The Hartree–Fock weight in imidazol-2-one, from energy moments

Imidazol-2-one, C₃H₄N₂O, is the planar ring NH–C(O)–NH–CH–CH, numbered 1 to 5 in that order, with O6 on C2. The ring atoms lie on a circle in the yz plane, with z pointing from its centre to C2 and numbers increasing from +z towards +y, and outside bonds are radial. Its bonds, and their symmetric copies, are N1–C2 = 1.39, N3–C4 = 1.39, C4–C5 = 1.36, C2–O6 = 1.22, N–H = 1.01 and C–H = 1.09 Å. Ĥ is the Coulomb Hamiltonian of 8 π electrons (36 more are frozen) in 6 orbitals: π₁² π₂² π₃² π₄² of Hartree–Fock (RHF) in cc-pVDZ, and the 2 virtual π combinations closest to the STO-3G space. Its rounded integrals define a finite-basis problem, not the continuum one. Energies are in mEh, with totals counted from E(RHF) = −299.720 Eh. The Fock levels are π₁ −631 (26% on C2), π₂ −471 (52% on O6), π₃ −459 (45% each on N1 and N3), π₄ −296 (27% each on C4 and C5), π₅ 296 (45% each on C4 and C5) and π₆ 319 (59% on C2). Percentages are uncertified weights of orbitals on atoms and, below, of vectors in excitations i → a of the RHF determinant (only the largest are listed).

ψ is the lowest of 57 ¹A₁ states (in C₂v), with energy E₀. Bound w = |⟨Φ|ψ⟩|², for the RHF determinant Φ, from its Lanczos coefficients a_k (diagonal) and b_k, which encode its energy moments, and a sharp floor under the second level. Bounds are rounded outwards. Widths are taken from the printed bounds; other table entries, intermediate steps and diagnostics use unrounded values.

As exceptions, (V/D)², the share of the variance and the share of the slack come from the printed numbers.

The second ¹A₁ level (84% π₄ → π₆), rounded down, is β = 327. A verified Cholesky factorization of Ĥ − β plus a rank-one term proves that only ψ lies below it (this step needs the whole matrix, and is not timed below). So w is Φ's whole weight below 327. These are the heaviest excitations in ψ, each with the norm V and mean energy D of its part of ĤΦ, and the first-order weight (V/D)² (all uncertified):
excitation | coupling V | energy D | (V/D)² | weight in ψ
π₄² → π₅² | 89 | 732 | 0.015 | 0.016
π₂ π₄ → π₅² | 68 | 1126 | 0.0036 | 0.0080
π₂² → π₆² | 78 | 1105 | 0.0050 | 0.0050
π₃ π₄ → π₅ π₆ | 54 | 885 | 0.0037 | 0.0029
π₁ π₄ → π₅² | 36 | 1165 | 0.00095 | 0.0023

Their V² make up 55% of the variance, b₁² = 204.71². With a₁ = 0, Cantelli's inequality gives w ≥ 327²/(327² + 204.71²) ≈ 0.718. Next, a₂ = 1005.42, so the Ritz values are 502.71 ∓ √(502.71² + 204.71²) = −40.08 and 1045.50. As E₀ is below the first, averaging (Ĥ − 1045.50)² in Φ gives w ≤ (204.71² + 1045.50²)/1085.58² ≈ 0.964 (Gauss). For the other side, the pivots of the Lanczos matrix minus β start from d₁ = −327, with d₂ = 1005.42 − 327 + 204.71²/327 = 806.6. Closing the chain with a* = β + b₂²/d₂ = 327 + 367.50²/806.6 = 494.4 makes β an eigenvalue, with the levels −51.7, 327 and 1224.6 (Gauss–Radau) and the lowest eigenvector (1, −0.2528, 0.1701). No spectrum with these moments has less weight below β (Chebyshev–Markov–Stieltjes), so w ≥ 1/(1 + 0.2528² + 0.1701²) ≈ 0.915.

Repeating this for 7 steps (0.5 ms to find a_k and b_k), the lowest levels also enclose E₀ (Lehmann, Ritz). The last column uses the uncertified w = 0.95009:
k | a_k | b_k | d_k | a* | E₀ ≥ | E₀ ≤ | w ≥ | w ≤ | width/(1 − w)
1 | 0 | 205 | −327 | 199 | −128.2 | 0 | 0.718 | 1 | 5.7
2 | 1005 | 368 | 807 | 494 | −51.8 | −40.0 | 0.915 | 0.964 | 0.98
3 | 1433 | 609 | 939 | 722 | −45.8 | −43.7 | 0.942 | 0.954 | 0.24
4 | 1625 | 484 | 903 | 587 | −44.73 | −44.47 | 0.9488 | 0.9508 | 0.040
5 | 1585 | 642 | 998 | 740 | −44.599 | −44.552 | 0.94990 | 0.95032 | 0.0084
6 | 1506 | 704 | 766 | 975 | −44.583 | −44.570 | 0.95005 | 0.95018 | 0.0026
7 | 1524 | 627 | 549 | 1042 | −44.5795 | −44.5767 | 0.950087 | 0.950121 | 0.00068

At k = 3, 67% of the slack is in the lower bound, whose spectrum puts 0.022 at 327. The true second level has 0.00087, and the heaviest excited levels have 0.018 at 637 (77% π₄² → π₅²), 0.0033 at 890 (35% π₂ π₄ → π₅²) and 0.0078 at 1182 (19% π₁ π₂ → π₆²), uncertified. Lowering β to 141 or 30 would leave w ≥ 0.919 or 0.800. Knowing E₀ = −44.58 would give Eckart's w ≥ 327/371.58 ≈ 0.880, and Gordon's w ≤ 1/(1 + (44.58/204.71)²) ≈ 0.955, and then [0.9438, 0.9509] at k = 2, [0.9489, 0.9503] at k = 3 and [0.94997, 0.95014] at k = 4.